Quantum bond vibrations in an acyclic C₁₃H₁₅⁺ skeleton

In a Su–Schrieffer–Heeger model without Coulomb terms, 12 π electrons in all, each of spin ½, move on 13 carbon atoms, bonded along 1–2–3–4–5–6–7–8–9–10, 7–12–13, 9–11. The one-electron matrix h has −t on each of the 12 bonds, and each t is the coordinate of its own untruncated oscillator, with the potential (t − 1)²/κ and the quantum ω. In units of an unstrained bond's hopping, κ = 0.4 and ω = 0.05. Enclose the ground energy E, counted from the free oscillators' zero-point energy.

Bounds are rounded outwards (lower ones down, upper ones up), and both terms of a bond's energy are rounded so as to lower it. The tables' gaps come from the printed numbers.

At t = 1, det(x + h) = x(x¹² − 12x¹⁰ + 53x⁸ − 106x⁶ + 94x⁴ − 30x² + 2). The occupied Hückel levels are −2.114, −1.786, −1.545, −1.181, −0.687, −0.299, which before rounding give −15.223. A Lewis structure that doubles 1–2, 3–4, 5–6, 7–8, 9–11, 12–13, at t = 1.4, gives E ≤ −6·2.4 = −14.4.

At any geometry the electrons' energy is at least −tr|X| − μ, with X = h − μ, and tr|X| ≤ tr(A + XA⁻¹X)/2 for every matrix A > 0. That is quadratic in the t's, so H lies above a set of softened harmonic oscillators. For μ = 0 and a diagonal A, each atom adds −A/2. A bond gains −ct², with c the mean of 1/A on its two atoms, and its ground energy is −c/(1 − κc) + (ω/2)(√(1 − κc) − 1).
A = 1.8, as in McClelland's bound, gives E ≥ −13·0.9 − 12(0.7143 + 0.003) = −20.3076. Better, take A = 1.3 on the four atoms with one bond, 1.8 on the seven atoms with two bonds and 2.2 on the two atoms with three bonds:
two bonds of type 1–2: c = 155/234, 1 − κc = 86/117, energy −0.9012 − 0.0036
two bonds of type 1–3: c = 175/286, 1 − κc = 108/143, energy −0.8102 − 0.0033
four bonds of type 2–2: c = 5/9, 1 − κc = 7/9, energy −0.7143 − 0.003
four bonds of type 2–3: c = 50/99, 1 − κc = 79/99, energy −0.633 − 0.0027
So E ≥ −(4·1.3 + 7·1.8 + 2·2.2)/2 − 2·0.9048 − 2·0.8135 − 4·0.7173 − 4·0.6357 = −19.9486.

From above, relaxing the bonds to t = 1 + κp, with p the bond order, moves the levels to −2.60, −2.24, −1.92, −1.53, −0.95, −0.46, at an elastic cost of 2.106. From the unrounded levels, that determinant gives E ≤ −17.301, and mixing in states with one phonon and one electron–hole pair gives E ≤ −17.314 (20 ms). The unrounded levels' HOMO–LUMO gap goes from 0.299 to 0.464. The tables give upper minus lower bound relative to the upper bound's gain over Hückel, here 2.091. The choice A = |X|, with μ at the Fermi level, makes the inequality exact at one geometry. At the relaxed one its diagonal is 1.21, 1.73, 1.58, 1.63, 1.62, 1.57, 1.94, 1.45, 2.09, 0.93, 0.93, 1.70, 1.26. The first two rows are worked above, and each later bound is a separate certificate with a full matrix A.
A | E ≥ | gap
a number | −20.3076 | 143%
by number of bonds | −19.9486 | 126%
|X| with every t ≈ 1.25 | no bound: the oscillators are unstable | undefined
|X| at the relaxed geometry | −17.385 | 3.4%
optimized (30 ms) | −17.381 | 3.2%

At the relaxed geometry the comparison potential touches the true one and is convex, so for classical nuclei that geometry is the global minimum (to 10⁻⁶ in energy). The optimized A leaves frequencies of 0.36, 0.64, 0.66, 0.69, 0.71, 0.75, 0.77, 0.84, 0.86, 0.88, 0.89, 0.90 times ω. Against the determinant it loses 0.080, 3.4% of that in the potential's minimum and 96.6% in zero-point energy, while the phonon admixture gains 0.013. Uncertified:
bonds | Hückel p | relaxed t | mean t in the lower bound
1–2 | 0.86 | 1.36 | 1.35
2–3 | 0.50 | 1.18 | 1.18
3–4, 5–6 | 0.76 | 1.32 | 1.31
4–5 | 0.53 | 1.19 | 1.20
6–7 | 0.48 | 1.17 | 1.18
7–8 | 0.71 | 1.31 | 1.30
7–12 | 0.42 | 1.15 | 1.15
8–9 | 0.43 | 1.16 | 1.16
9–10, 9–11 | 0.63 | 1.26 | 1.26
12–13 | 0.90 | 1.37 | 1.37

one change | range of relaxed t | E ≥, relaxed A | E ≥, optimized A | E ≤ | gap
ω = 0.03 | as above | −17.352 | −17.350 | −17.309 | 2.0%
ω = 0.3 | as above | −17.798 | −17.725 | −17.368 | 17%
ω = 0.5 | as above | −18.128 | −17.971 | −17.404 | 26%
ω = 1 | as above | −18.955 | −18.530 | −17.475 | 47%
κ = 0.1 | 1.04 to 1.09 | −15.761 | −15.760 | −15.741 | 3.7%
κ = 0.2 | 1.08 to 1.18 | −16.299 | −16.298 | −16.262 | 3.5%
κ = 0.3 | 1.12 to 1.28 | −16.840 | −16.838 | −16.786 | 3.3%
κ = 1.2 | 1.36 to 2.14 | unstable | −21.838 | −21.641 | 3.1%
κ = 1.5 | 1.42 to 2.44 | unstable | −23.571 | −23.308 | 3.3%